Free energy of the six-state Potts ferromagnet on the honeycomb lattice

The infinite honeycomb lattice has sites A and B in each cell (x,y). The bonds are A–B, A–B(−1,0), A–B(0,−1) and their translates, where a bare letter means cell 0. Each site has one of the colours a, b, c, d, e, f, and δᵢⱼ is 1 for equal colours and 0 otherwise. The Boltzmann weight has a factor 3^δᵢⱼ for each bond. Z sums these weights on a box of N sites with free boundaries. Bound p = lim (ln Z)/N, which is −βf per site.

Bounds are rounded outwards (lower ones down, upper ones up). Gaps and percentages come from the printed numbers.

The best product state found is uniform. By Gibbs–Bogoliubov, p is at least any state's entropy plus its mean log weight, here ln 6 + (1/4) ln 3, so p ≥ 2.0664.

Order the sites by y, then x, then letter, and write the weight as a product of one factor W per site, which depends on that site and on a few earlier ones, its shield. Summing over the last site turns its W into a number R(shield), and so on backwards, so each site multiplies Z by between min R and max R. Moving a positive factor from some sites in one W to their translates in another leaves p unchanged, and can make R more even. Each site is numbered 0, and its shield 1, 2, … is the first k of its list, but always includes those before the semicolon, with which it interacts.
A: B(−1,0), B(0,−1); B(1,−1), B(2,−1), B(3,−1), B(−2,0), B(4,−1)
B: A; B(1,−1), B(−1,0), B(2,−1), B(3,−1), B(−2,0), B(4,−1)
Shield states are listed up to permuting the colours.

With nothing moved, only the sites that interact with site 0 matter.
A: W = 3^(δ₀₁ + δ₀₂), so R(aa) = 9 + 5 = 14, R(ab) = 2×3 + 4 = 10.
B: W = 3^δ₀₁, and R = 3 + 5 = 8 always.
Hence 10 × 8 ≤ e^(2p) ≤ 14 × 8, and 2.191 ≤ p ≤ 2.360.

At k = 2, move factors from 1,2 of A to 0,2 of B.
A: W = 3^(δ₀₁ + δ₀₂) · (5/7)^δ₁₂, and R = 45/7 + 5×5/7 = 10 always.
B: W = 3^δ₀₁ · (7/5)^δ₀₂, so R(aa) = 21/5 + 5 = 46/5, R(ab) = 3 + 7/5 + 4 = 42/5.
Hence 10 × 42/5 ≤ e^(2p) ≤ 10 × 46/5, and 2.215 ≤ p ≤ 2.261.

At k = 3, move factors from 1,2 of A to 0,2 of B; 2,3 of A to 3,0 of B; 1,2 of B to 0,3 of A and 1,3 of B to 0,1 of A.
A: W = 3^(δ₀₁ + δ₀₂) · (17/24)^δ₁₂ · (35/36)^δ₂₃ · (11/10)^δ₀₃ · (125/124)^δ₀₁, so R(aaa) = 6.87 + 5×0.69 = 10.32, R(aab) = 6.426 + 0.779 + 4×0.708 ≈ 10.04, R(aba) = 3.33 + 3.00 + 4 = 10.33, R(abb) = 2.940 + 3.208 + 4×0.972 ≈ 10.04, R(abc) = 3.02 + 3.00 + 1.10 + 3 = 10.12.
B: W = 3^δ₀₁ · (24/17)^δ₀₂ · (36/35)^δ₀₃ · (10/11)^δ₁₂ · (124/125)^δ₁₃, so R(aaa) = 3.9286 + 5×0.9018 ≈ 8.438, R(aab) = 3.8503 + 0.9351 + 4×0.9091 ≈ 8.422, R(aba) = 3.061 + 1.400 + 4×0.992 = 8.429, R(abb) = 3.000 + 1.452 + 4 = 8.452, R(abc) = 3.0000 + 1.4118 + 1.0286 + 3 ≈ 8.440.
Hence, rounding outwards, 10.03 × 8.421 ≤ e^(2p) ≤ 10.33 × 8.453, and 2.218 ≤ p ≤ 2.235.

At k = 4, move factors from 1,2 of A to 0,2 of B; 1,3 of A to 0,4 of B; 2,3 of A to 3,0 of B; 1,2 of B to 0,3 of A and 1,3 of B to 0,1 of A.
A: W = 3^(δ₀₁ + δ₀₂) · (22/31)^δ₁₂ · (39/40)^(δ₁₃ + δ₂₃) · (45/41)^δ₀₃ · (128/127)^δ₀₁, so R(aaaa) = R(aaab) = 6.7166 + 5×0.6746 ≈ 10.090, R(aaba) = R(aabb) = R(aabc) = 6.4374 + 0.7789 + 4×0.7097 ≈ 10.055, R(abaa) = R(abab) = R(abac) = 3.236 + 2.925 + 4×0.975 = 10.061, R(abba) = R(abbb) = R(abbc) = 2.948 + 3.210 + 4×0.975 = 10.058, and otherwise R = 10.121.
B: W = 3^δ₀₁ · (31/22)^δ₀₂ · (40/39)^(δ₀₃ + δ₀₄) · (41/45)^δ₁₂ · (127/128)^δ₁₃, so R(aaaa) = 4.0199 + 5×0.9040 = 8.5399, R(aaab) = 8.4626, R(aaba) = 8.5292, R(aabb) = 8.4544, R(aabc) = 8.4538, R(abaa) = 8.4980, R(abab) = 8.4556, R(abac) = 3.0529 + 1.3981 + 1.0176 + 3×0.9922 = 8.4452, R(abba) = 8.5221, R(abbb) = 8.4823, R(abbc) = R(abcb) = 8.4709, R(abca) = 8.5117, R(abcc) = 8.4610, R(abcd) = 8.4604.
Hence, rounding outwards, 10.055 × 8.4451 ≤ e^(2p) ≤ 10.122 × 8.5399, and 2.2208 ≤ p ≤ 2.2298.

Next, arbitrary moved factors are optimized for each side separately, the lower one by a local search. The upper bound is then the Markov entropy decomposition, which replaces the entropy per site by that of a site given its shield. Gaps are relative to Δ = p − 2.0664, the gain over uniformly random states, which is 0.158 at the midpoint of the best bounds.
k | shield states | p ≥ | p ≤ | gap/Δ | time
1 | 3 | 2.191 | 2.360 | 107% | 0.07 s
2 | 4 | 2.215 | 2.261 | 29% | 0.07 s
3 | 10 | 2.221 | 2.235 | 8.9% | 0.08 s
4 | 30 | 2.22364 | 2.22463 | 0.63% | 0.08 s
5 | 104 | 2.22374 | 2.22458 | 0.53% | 0.1 s
6 | 406 | 2.223885 | 2.223958 | 0.046% | 0.3 s
7 | 1,752 | 2.223893 | 2.223948 | 0.035% | 2 s

Adding B(2,−1) for A and B(2,−1) for B at k = 4 divides the gap by 14, while adding B(3,−1) for A and B(3,−1) for B at k = 5 removes 15% of it. The Bethe approximation, 2.22328, lies 0.39% of Δ below the best lower bound. At k = 6, the upper bound is 2.360 with nothing moved, no better with one-site factors, 2.22533 with pairs, 2.223981 with triples and 2.223958 with four-site factors, as with all factors.

The local distribution that attains the k = 7 upper bound has, uncertified, ⟨δᵢⱼ⟩ = 0.378, against 0.167 in the product state. With the weight 3^(δᵢⱼ) changed to w^(δᵢⱼ), the bounds on p are these.
w | product state ≥ | k = 6 ≥ | k = 6 ≤
3/2 | 1.893 | 1.91182404 | 1.91182406
2 | 1.965 | 2.02300659 | 2.02300725
5/2 | 2.020 | 2.126633 | 2.126644
3 | 2.066 | 2.223885 | 2.223958
4 | 2.176 | 2.4033 | 2.4045
5 | 2.458 | 2.5683 | 2.5758
8 | 3.129 | 3.1325 | 3.1364